The spin of four strongly repelling electrons on a six-site cluster with 13 bonds

The six sites have one orbital each, and the 13 bonds are 1–2–3–4–5–6, 1–3, 1–4, 1–5, 1–6, 2–4, 2–6, 3–5 and 4–6. The Hamiltonian is H = −t Σ hᵢⱼ + U Σ nᵢ↑nᵢ↓, where hᵢⱼ = Σσ (c†ᵢσ cⱼσ + h.c.) hops along a bond. Here t = 1, so energies are in units of t.

This finite Hubbard model holds four electrons, and E(S) is its lowest energy with total spin S. Which spin does the ground state have at large U, and from which U on can that be proved?

Each U that suffices for the proof is rounded up, as are bounds marked ≤. Ratios come from the printed numbers.

The one-electron levels are −4.3723, 0 (twice), 1, 1.3723 and 2. The fully polarized state fills the lowest four, for an energy of −3.3723 at any U. Let T be the hopping, P project on states with no doubly occupied site, and Q = 1 − P. At U = ∞ only PTP is left.

S | multiplets in P | in Q | lowest of T | lowest of PTP
0 | 30 | 75 | −8.7446 | −4.8730
1 | 45 | 60 | −8.7446 | −4.9598
2 | 15 | 0 | −3.3723 | −3.3723

The triplet wins at U = ∞, and since that state feels no repulsion, its energy E* ≈ −4.9598 is an upper bound at every U. For another spin, let γ be the height of PTP above E*, and κ the depth of T below E*, so that Q(H − E*)Q ≥ U − κ. With B = QTP, the Schur complement shows that this spin lies above E* once U > κ + ‖B(PTP − E*)⁻¹B†‖, and more crudely once U > κ + ‖B‖²/γ. For S = 0 the crude value is about 3.7848 + 24.00/0.0868. Keeping all of QHQ gives the exact U at which the spin passes E*. Each value is rounded up and verified (0.01 s in all), and covers every larger U. S = 2 has no states in Q, and stays above E*.

S | κ | γ | ‖B‖² | U that suffices: crude | with the resolvent | with all of QHQ
0 | 3.7848 | 0.0868 | 24.00 | 281 | 278 | 271

So the ground state is a triplet for every U ≥ 271. The crude test asks for 1.04 times that, and the resolvent for 1.03 times. The triplet's own energy is lower at finite U, and an upper bound found at one U holds for all smaller U. Using it in place of E* extends the proof a step at a time.

from U | E(1) ≤ | first other spin to reach it | proved down to U
271 | −5.0319 | 0 | 147
147 | −5.0916 | 0 | 106
106 | −5.1412 | 0 | 85.1
85.1 | −5.1842 | 0 | 72.8
72.8 | −5.2206 | 0 | 64.8
64.8 | −5.2513 | 0 | 59.2
59.2 | −5.2775 | 0 | 55.1
55.1 | −5.2998 | 0 | 52

Together these prove S = 1 for all U ≥ 52, where we stop. Uncertified values of E(S) − E*, for the spins that depend on U, are:

U | S = 0 | S = 1
10 | −1.536 | −1.451
20 | −0.897 | −0.849
50 | −0.356 | −0.373
100 | −0.143 | −0.192
200 | −0.030 | −0.097
500 | 0.040 | −0.039
1000 | 0.063 | −0.020

Other electron numbers N < 6 go the same way.

N | E* | other S | κ | γ | ‖B‖² | U with the resolvent | with all of QHQ
2 | −6.9848 (S = 0) | 1 | −2.6125 | 2.6125 | 0.00 | 0 | 0
3 | −5.9771 (S = 1/2) | 3/2 | −1.6048 | 1.6048 | 0.00 | 0 | 0
5 | −2.7785 (S = 1/2) | 3/2 | 4.9661 | 0.0522 | 17.00 | 326 | 320
5 | the same | 5/2 | −0.7785 | 0.7785 | 0.00 | 0 | 0